Spin conditions in density-matrix bounds: NSO with N–S at 1.8 Å, (5e, 5o)

The model geometry is Cs, with these bond lengths in Å: N–S 1.52; S–O 1.47. Angle: O–S–N 123°. From there N–S is set to 1.8 Å, the pieces moving rigidly. H is the Coulomb Hamiltonian of 5 electrons in the 5 natural orbitals of a ²A′ CASSCF/cc-pVDZ solution, with 13 inner orbitals (11 a′, 2 a″) kept full. This finite model is defined by its integrals in double precision, and its lower bounds say nothing about the continuum.

Orbitals (Cs labels; main atomic weights):
1 (a′): σ(N–S); N 2p 55%, S 3p 32%
2 (a″): mixed π; N 2p 56%, S 3p 24%
3 (a′): N 2p
4 (a″): π*(N–S, S–O); N 2p 44%, S 3p 39%
5 (a′): σ*(N–S); S 3p 40%, N 2p 37%

The determinant Φ with occupations |22100⟩ and unpaired spins up lies at −526.6420 hartree. E is H's lowest doublet eigenvalue, in millihartree (mEh) from there, and −E will be called the correlation energy. How much does each way of imposing the spin tighten the lower bound, and can the bounds order the doublet and the quartet of this H?

Energy bounds are rounded outwards (lower ones down, upper ones up). The gaps and percentages that follow come from the printed numbers.

⟨H⟩ is linear in the one- and two-electron density matrices (the moments), so its minimum under conditions that every state obeys is a lower bound, here certified in interval arithmetic. The minimizing moments are called the optimum. With annihilators a, occupations n = a†a and their total N, ⟨B†B⟩ ≥ 0 for any linear combination B of monomials aa (D), a†a† (Q) or a†a (G). For aaa (T1) or a†aa (T2), the three-electron terms cancel in ⟨B†B + BB†⟩ ≥ 0. T2′ is ⟨B†B + CC†⟩ ≥ 0, where C is of type a†aa and B adds single annihilators to it.

Full CI (39 ²A′ functions) gives a state Ψ with the leading weights |22100⟩ 0.822, |20120⟩ 0.085, |21110⟩ 0.045, |11111⟩ 0.023, |02102⟩ 0.013, |00122⟩ 0.0049 and occupations 1.932, 1.749, 1.000, 0.250, 0.069. Ψ proves E ≤ −117.737 and is numerically exact, so a lower bound's gap to that is its own slack. The lowest quartet (⁴A′, led by |21110⟩ 0.959, |01112⟩ 0.025) is at most −46.900 and the lowest sextet (⁶A′, led by |11111⟩ 1.00) is at most 241.0.

With only ⟨X(N − 5)⟩ = 0, for X = 1 or a†a, every spin is admitted. ⟨X(S_z − 1/2)⟩ = 0 admits every S ≥ 1/2. ⟨S²⟩ = 3/4 can also be put on spin-averaged moments. One can also fix ⟨S²⟩ together with any S_z of the doublet. In the top component, S_z = 1/2, which is Ψ's and has 3 ↑ and 2 ↓ electrons, ⟨S₋S₊⟩ = 3/4 − 1/2×3/2 = 0, so ⟨XS₊⟩ = 0 as well.

Lower bounds on E, with gaps over the correlation energy:
imposed | moments | DQG | DQG+T1 | DQG+T1+T2′ | seconds | ⟨S²⟩ at DQG
no spin | 106 | −130.96 (11%) | −121.77 (3.4%) | −118.718 (0.83%) | 0.04/0.08/0.3 | 0.74
S², averaged | 106 | −130.94 (11%) | −121.02 (2.8%) | −118.708 (0.82%) | 0.04/0.08/0.2 | 0.75
S_z = 1/2 alone | 249 | −123.88 (5.2%) | −120.09 (2.0%) | −118.419 (0.58%) | 0.1/0.2/0.8 | 0.76
S², S_z = 1/2, S₊ | 249 | −123.63 (5.0%) | −120.07 (2.0%) | −118.349 (0.52%) | 0.09/0.2/0.8 | 0.75

The top component closes 55% of the averaged DQG gap.

With S_z = 1/2 alone, the DQG optimum breaks ⟨XS₊⟩ = 0 for X = a†₃↓a₃↑.
term of XS₊ | Ψ | that optimum
a†₁↑a†₃↓a₃↑a₁↓ | −0.002 | −0.001
a†₂↑a†₃↓a₃↑a₂↓ | −0.015 | −0.014
n₃↓ − n₃↑n₃↓ | 0.034 | 0.048
a†₃↓a†₄↑a₄↓a₃↑ | −0.016 | −0.015
a†₃↓a†₅↑a₅↓a₃↑ | −0.002 | −0.002
sum | −0.001 (0 before rounding) | 0.016

Even in the top component, the DQG optimum violates T1, for example on orbitals 1 [σ(N–S)], 2 [mixed π], 4 [π*(N–S, S–O)] and 5 [σ*(N–S)]. Take B₁ = a₄↓a₄↑a₁↓, B₂ = a₅↓a₄↑a₂↓ and B₃ = a₅↓a₄↓a₂↑ (braces are anticommutators).
rounded mean of | Ψ | DQG
{B₁†, B₁} = n₁↓n₄↑n₄↓ + (1−n₁↓)(1−n₄↑)(1−n₄↓) = 1 − n₁↓ − n₄↑ − n₄↓ + n₁↓n₄↑ + n₁↓n₄↓ + n₄↑n₄↓ | 0.102 | 0.116
{B₂†, B₂} = n₂↓n₄↑n₅↓ + (1−n₂↓)(1−n₄↑)(1−n₅↓) | 0.023 | 0.021
{B₃†, B₃} = n₂↑n₄↓n₅↓ + (1−n₂↑)(1−n₄↓)(1−n₅↓) | 0.011 | 0.008
{B₁†, B₂} = [n₄↑ + (1−n₄↑)]a†₁↓a†₄↓a₅↓a₂↓ = a†₁↓a†₄↓a₅↓a₂↓ | −0.039 | −0.046
{B₁†, B₃} = −[n₄↓ + (1−n₄↓)]a†₁↓a†₄↑a₅↓a₂↑ = −a†₁↓a†₄↑a₅↓a₂↑ | 0.015 | 0.021
{B₂†, B₃} = [n₅↓ + (1−n₅↓)]a†₂↓a†₄↑a₄↓a₂↑ = a†₂↓a†₄↑a₄↓a₂↑ | 0.000 | 0.004
For B = B₁ + 2B₂ − 2B₃, the last column gives ⟨B†B + BB†⟩ = 0.116 + 4×0.021 + 4×0.008 − 4×0.046 − 4×0.021 − 8×0.004 = −0.068, against 0.022 in Ψ. Alone, this 3×3 block gives E ≥ −123.28, closing 5.9% of the gap.

There too, the DQG optimum violates T2, for example on orbitals 1 [σ(N–S)], 2 [mixed π], 4 [π*(N–S, S–O)] and 5 [σ*(N–S)]. Take B₁ = a†₅↓a₄↓a₄↑, B₂ = a†₁↓a₄↑a₂↓ and B₃ = a†₁↓a₄↓a₂↑.
rounded mean of | Ψ | DQG
{B₁†, B₁} = n₄↑n₄↓(1−n₅↓) + (1−n₄↑)(1−n₄↓)n₅↓ = n₅↓ + n₄↑n₄↓ − n₄↑n₅↓ − n₄↓n₅↓ | 0.100 | 0.114
{B₂†, B₂} = (1−n₁↓)n₂↓n₄↑ + n₁↓(1−n₂↓)(1−n₄↑) | 0.024 | 0.021
{B₃†, B₃} = (1−n₁↓)n₂↑n₄↓ + n₁↓(1−n₂↑)(1−n₄↓) | 0.012 | 0.008
{B₁†, B₂} = −[n₄↑ + (1−n₄↑)]a†₁↓a†₄↓a₅↓a₂↓ = −a†₁↓a†₄↓a₅↓a₂↓ | 0.039 | 0.046
{B₁†, B₃} = [n₄↓ + (1−n₄↓)]a†₁↓a†₄↑a₅↓a₂↑ = a†₁↓a†₄↑a₅↓a₂↑ | −0.015 | −0.021
{B₂†, B₃} = [(1−n₁↓) + n₁↓]a†₂↓a†₄↑a₄↓a₂↑ = a†₂↓a†₄↑a₄↓a₂↑ | 0.000 | 0.004
For B = B₁ − 2B₂ + 2B₃, the last column gives ⟨B†B + BB†⟩ = 0.114 + 4×0.021 + 4×0.008 − 4×0.046 − 4×0.021 − 8×0.004 = −0.070, against 0.028 in Ψ. Alone, this 3×3 block gives E ≥ −123.28, closing 5.9% of the gap.

With averaged moments, the DQG optimum violates T1, for example on orbitals 2 [mixed π], 3 [N 2p] and 4 [π*(N–S, S–O)]. Take B₁ = a₄↓a₄↑a₃↑ and B₂ = a₄↑a₃↓a₂↑.
rounded mean of | averaged Ψ | DQG
{B₁†, B₁} = n₃↑n₄↑n₄↓ + (1−n₃↑)(1−n₄↑)(1−n₄↓) = 1 − n₃↑ − n₄↑ − n₄↓ + n₃↑n₄↑ + n₃↑n₄↓ + n₄↑n₄↓ | 0.465 | 0.483
{B₂†, B₂} = n₂↑n₃↓n₄↑ + (1−n₂↑)(1−n₃↓)(1−n₄↑) | 0.033 | 0.010
{B₁†, B₂} = −[n₄↑ + (1−n₄↑)]a†₃↑a†₄↓a₃↓a₂↑ = −a†₃↑a†₄↓a₃↓a₂↑ | 0.107 | 0.118
In the last column the cross term's size exceeds the Cauchy–Schwarz limit √(0.483×0.010) = 0.069. For B = B₁ − 3B₂, ⟨B†B + BB†⟩ = 0.483 + 9×0.010 − 6×0.118 = −0.135, against 0.120 in the averaged Ψ.

The quartet is bounded with averaged moments and ⟨S²⟩ = 15/4. With the top component's bounds and the two trial energies, that encloses its height above the doublet.
conditions | quartet ≥ | at least | at most
DQG | −58.41 | −58.41 − (−117.737) = 59.327 | −46.900 − (−123.63) = 76.730
DQG+T1 | −47.399 | −47.399 − (−117.737) = 70.338 | −46.900 − (−120.07) = 73.170
DQG+T1+T2′ | −47.010 | −47.010 − (−117.737) = 70.727 | −46.900 − (−118.349) = 71.449
DQG proves that the doublet is the lower of the two in these orbitals, and the last rung pins the splitting to a width of 0.722, or 1.0% of the trial energies' difference.